Three proposed lower bounds for one electron and charges 3/2 and 1 at R = 2.2

In atomic units and in the continuum, h = −∇²/2 − 3/(2r₁) − 1/r₂, with the centres fixed 2.2 apart. E is its lowest level.
Test these claims.
(a) The 1s orbital of the first centre is that atom's exact ground state, so perturbing it to first order gives E ≥ −9/8 − 1·(1 − 4.3·e^(−6.6))/2.2.
(b) exp(−3r₁/2 − r₂) has the local energy −13/8 − (3/2)·cos θ, with θ the angle at the electron. Where r₁ = r₂ = 2.2, θ = 60°, and the electron is mostly closer, so E ≥ −13/8 − 3/4.
(c) By Teller's theorem the total energy, with the repulsion (3/2)/2.2, is at least that of the separated parts, so E ≥ −9/8 − (3/2)/2.2.

Final and intermediate bounds are rounded outwards (lower ones down, upper ones up) unless marked otherwise, with their coefficients and those of P rounded in the safe direction. The gap comes from the printed bounds.

1. A bound that holds. Put ξ = (r₁ + r₂)/2.2, η = (r₂ − r₁)/2.2, x = (1 − η)/2 and ψ = (ξ + c)^σ·e^(βη − pξ)P(x), with σ = 5.5/(2p) − 1. Then hψ/ψ + 2p²/2.2² = (GP/P − f)/(2r₁r₂), where y = 1/(ξ + c),
f = σ[2pc + σ + 1 − 2(p(c² − 1) + cσ)y + (σ − 1)(c² − 1)y²] and GP = x(1 − x)(4(p² − β²)P + 4βP′ − P″) + (1 − 2x)((2β − 1.1)P − P′).
By Barta's inequality, P > 0 and GP ≥ P·max f prove that h is at least −2p²/R², with R the distance between the centres. P comes from the power series, and a polynomial is nonnegative on [0, 1] if its coefficients' running sums are.
At p = 1.99, σ = 5.5/3.98 − 1 ≈ 0.38191, and c = 0.9 gives f ≤ 1.896 + 0.027y + 0.045y² ≤ 1.923 for 0 < y ≤ 1/1.9.
With β = 1.1, P = 1 − 0.823x + 1.052x² + 0.009x³ + 0.579x⁴ + 0.387x⁵ + 0.406x⁶ has GP − 1.923P = 0.002529x + 0.0008748x² + 0.009143x³ + 0.0068658x⁴ − 0.004473x⁵ + 15.9587852x⁶ − 11.4025924x⁷ − 4.4661624x⁸, with running sums 0, 0.002529, 0.0034038, 0.0125468, 0.0194126, 0.0149396, 15.9737248, 4.5711324, 0.10497.
So E ≥ −2·1.99²/2.2² ≥ −1.6365.

2. A trial state. Take e^(−1.8ξ)Y with Y = 1 + η + 1.2η² + 0.5η³. The volume element is (ξ² − η²)dξ dη. So for charges Z₁ and Z₂ and a decay rate w in ξ, ⟨h⟩ = 2⟨w²(ξ² − 1) + (1 − η²)Y′²/Y² − R(Z₁ + Z₂)ξ − R(Z₁ − Z₂)η⟩/(R²⟨ξ² − η²⟩), with separate averages over ξ and η. The weight e^(−3.6ξ) on ξ > 1 gives ⟨ξ⟩ = 23/18 and ⟨ξ²⟩ = 277/162. Also
Y² = 1 + 2η + 3.4η² + 3.4η³ + 2.44η⁴ + 1.2η⁵ + 0.25η⁶ and (1 − η²)Y′² = 1 + 4.8η + 7.76η² + 2.4η³ − 6.51η⁴ − 7.2η⁵ − 2.25η⁶.
The weight Y² has mean 27899/10500 on |η| < 1, and gives ⟨η⟩ = 15940/27899, ⟨η²⟩ = 43775/83697 and ⟨(1 − η²)Y′²/Y²⟩ = 20614/27899. So
⟨h⟩ ≈ 2(1.8²·0.70988 + 0.738880 − 5.5·1.27778 − 1.1·0.571347)/(2.2²(1.70988 − 0.523018)), and ⟨h⟩ ≤ −1.6076.

3. The claims.
(a) comes to −1.5769 (rounded down), and is false: the trial state lies at least 0.0307 below it. E is concave in the second charge, so its tangent is an upper bound.
(b) comes to −2.375. That's true, as E ≥ −1.6365, but the argument fails. Barta's bound needs the least local energy anywhere, however unlikely the place. On the axis beyond either centre θ = 0, which gives −25/8.
(c) comes to −1.8068 (rounded up). That's true, as E ≥ −1.6365, but the argument fails. Teller's theorem is about the Thomas–Fermi functional, not the Schrödinger equation.

Result: −1.6365 ≤ E ≤ −1.6076. The gap is 1.8% of the trial state's total binding, 1.6076.